Consistent marginals for a spin-½ Heisenberg strip with four sites, one triangle, one square and one pendant spin per cell

Each cell n ∈ ℤ has spins aₙ, bₙ, cₙ and dₙ of length ½ (ħ = 1), and

H = Σₙ [aₙ·bₙ + aₙ·cₙ + bₙ·cₙ + bₙ·bₙ₊₁ + cₙ·dₙ + cₙ·aₙ₊₁].

Bound the ground-state energy per cell, e, by requiring a cluster's density matrix to look translation invariant.

Gaps and percentages come from the printed, rounded numbers.

On the consecutive sites d₁, a₂, b₂, c₂, d₂, a₃, b₃ (written d₁…b₃), sharing each term equally among its copies gives

K = (1/2) (a₂·b₂ + a₃·b₃) + a₂·c₂ + b₂·c₂ + b₂·b₃ + c₂·d₂ + c₂·a₃,

whose translates add up to H. The sectors of K begin at −2.15351 for total spin ½ (14 multiplets), −2.15351 for 3/2 (14), −1.074 for 5/2 (6) and 1.5 for 7/2 (1). So e ≥ −2.1536 (bounds are verified and rounded outwards). Averaged over translations, the true state has the same reduced density matrix (marginal) on d₁a₂b₂ and d₂a₃b₃, and minimizing ⟨K⟩ under that condition raises the bound to −2.0818. To see what matters, each row below requires one more operator to have the same mean on all its copies in the cluster. Each was picked for its gain and simplicity, from up to 13 tried at that step.

operator | copies' means in the previous optimal density matrix | e ≥ | part of the full gain so far
aₙ·bₙ | 0.08, −0.28 | −2.0972 | 79%
dₙ·aₙ₊₁ | −0.11, 0.25 | −2.0819 | 99.9%

The multipliers of these conditions add terms that cancel between translates. Rounded, they give the certificate

K′ = 0.85 a₂·b₂ + 0.15 a₃·b₃ + a₂·c₂ + b₂·c₂ + b₂·b₃ + c₂·d₂ + c₂·a₃ − 0.65 d₁·a₂ + 0.65 d₂·a₃.

The sectors of K′ begin at −2.066 for total spin ½, −2.08242 for 3/2, −1.051 for 5/2 and 1.5 for 7/2. So e ≥ −2.0825. The last row's −2.0819 uses the multipliers before rounding, and the full −2.0818 uses all the conditions, in separate certificates.

Matrix-product states of bond dimension χ give e ≤ −1.656 (χ = 2), −1.779 (χ = 4), −1.794 (χ = 8) and −1.801 (χ = 16 to 32). The best product state found has −1.125, so the correlation energy is about 0.676. The table's three lower bounds impose no condition, equal means for the terms of H, and equal marginals. The gap from the third to −1.801 is given relative to the correlation energy.

best cluster tried of each length | states | no condition | terms of H | marginals | gap | time
a₁…b₂ | 64 | −2.1536 | −2.0972 | −2.0972 | 44% | 0.1 s
d₁…b₃ | 128 | −2.1536 | −2.0972 | −2.0818 | 42% | 0.05 s
d₁…c₃ | 256 | −2.168 | −2.090 | −2.071 | 40% | 0.1 s
b₁…b₃ | 512 | −2.149 | −1.908 | −1.877 | 11% | 0.1 s
a₁…b₃ | 1024 | −1.969 | −1.883 | −1.864 | 9.3% | 0.6 s
b₁…d₃ | 2048 | −2.035 | −1.900 | −1.851 | 7.4% | 1 s
b₁…a₄ | 4096 | −2.004 | −1.886 | −1.841 | 5.9% | 5 s

Hence −1.841 ≤ e ≤ −1.801. The lower bound comes from the marginals on b₁…a₄, by a separate certificate that is not printed. On b₁…a₄, operators outside H close 53% of the gap left at −1.886.

uncertified mean | optimum on 7 spins | on 12 | trial state
aₙ·bₙ | −0.112 | −0.222 | −0.339
aₙ·cₙ | −0.280 | −0.178 | −0.054
bₙ·cₙ | −0.124 | −0.130 | −0.155
bₙ·bₙ₊₁ | −0.691 | −0.417 | −0.334
cₙ·dₙ | −0.405 | −0.490 | −0.530
cₙ·aₙ₊₁ | −0.469 | −0.405 | −0.389
dₙ·aₙ₊₁ | 0.229 | 0.228 | 0.225

The optimum has entropy 2.10 bits on d₁…b₃ but 2.64 on d₁a₂b₂, a drop that no translation-invariant state can have. On b₁…a₄ the drop is 0.052 bits.